Saturation field of competing exchange on a modulated triangular lattice, J = (−1, 0.5, 0.8)

Spins 1/2 sit on an infinite triangular lattice with a periodic pattern of couplings. Its 2D cell has four sites (A1 to A3, B), and B(1,−1) is B shifted by (1,−1) cells. Each cell's twelve bonds form three symmetry classes:
class 1, J₁ = −1: A1–B, A2–B(1,−1), A3–B (making three-arm stars)
class 2, J₂ = 0.5: A1–A2, A1–A2(0,1), A1–A3(1,0), A1–A3(0,1), A2–A3, A2–A3(1,0) (making a connected net)
class 3, J₃ = 0.8: A1–B(1,0), A2–B, A3–B(0,−1) (making three-arm stars)
H = Σ J Sᵢ·Sⱼ − h Σ Sᶻᵢ counts each bond once, with ħ = 1. Bound h*, the least h at which the fully polarized state is a ground state.

Bounds are rounded outwards (lower ones down, upper ones up). Gaps come from the printed bounds.

Let p₁, p₂, p₃ average the singlet projector Π = 1/4 − S·S by class, and n average ν = 1/2 − Sᶻ. A cell's energy exceeds the polarized state's by 3p₁ − 3p₂ − 2.4 p₃ + 4hn. Since 0 ≤ Πᵢⱼ ≤ νᵢ + νⱼ, and the antiferromagnetic couplings sum to 2.8 at A1 and 2.4 at B, h* ≤ 2.8.

Give a magnon, or one flipped spin, the amplitudes u = 0, 4, −4, −3 on A1, A2, A3, B, changing sign with each step along the second axis. A bond's Π is then (Δu)²/2, and by class Σ(Δu)² is 2 × 1² + 3² = 11, 4 × 4² + 2 × 8² = 192 and 3² + 2 × 7² = 107. So h* ≥ (−11 + 0.5 × 192 + 0.8 × 107)/(2 × 41) = 853/410 > 2.080.

This optimized state lies below the polarized one for h under its entry, by interval arithmetic.
state | h* ≥
one magnon, with Bloch phases (120°, −120°) per cell | 2.147
A search for compact bound states of two, three or four magnons found none that beats one magnon.

Spread the coefficients of 3p₁ − 3p₂ − 2.4 p₃ + 4hn over a cluster to make an operator W, perhaps with added terms whose weights cancel over equivalent places. If W ≥ 0, then summing its symmetry copies shows that no state lies below the polarized one, so h* ≤ h. Here is one of 12 clusters tried with tuned weights, the best trade-off of bound and simplicity in its size range:
I, a triangle with two of its nine neighbours: A1, A2, B, A3(1,0), B(1,0)
The table has the best h at which a search by Newton's method certified each, to 0.001, with the number of free weights in brackets.
cluster | sites | equal weights | tuned weights | added pair terms | added three-site terms | gap relative to 2.147 | seconds
I | 5 | 2.528 | 2.148 (7) | 2.148 (17) | 2.148 (31) | 0.047% | 0.5

At h = 2.15, number the sites of I from 1 to 5 and share out these weights evenly:
Π, class 1, total 3: 1.5 over 1–3; 1.5 over 4–5
Π, class 2, total −3: −0.755 over 1–2; −0.755 over 1–4; −1.49 over 2–4
Π, class 3, total −2.4: −1.2 over 1–5; −1.2 over 2–3
ν, A sites, total 6.45: 2.106 over 1; 2.764 over 2; 1.58 over 4
ν, B sites, total 2.15: 1.075 over 3; 1.075 over 5
With 1 to 5 flipped spins, W's lowest levels are 0.0016, 0.28, 1.2, 3.7, 8.6. Interval Cholesky factorization proves W ≥ 0.0016 outside the polarized state, where it vanishes, so h* ≤ 2.15. The table's 2.148 comes from a separate certificate at that h, with the weights tuned to seven decimals.

The best upper bound is the table's entry for I with tuned weights, whose certificate isn't printed. So 2.147 ≤ h* ≤ 2.148. The two sides are only 0.001 apart.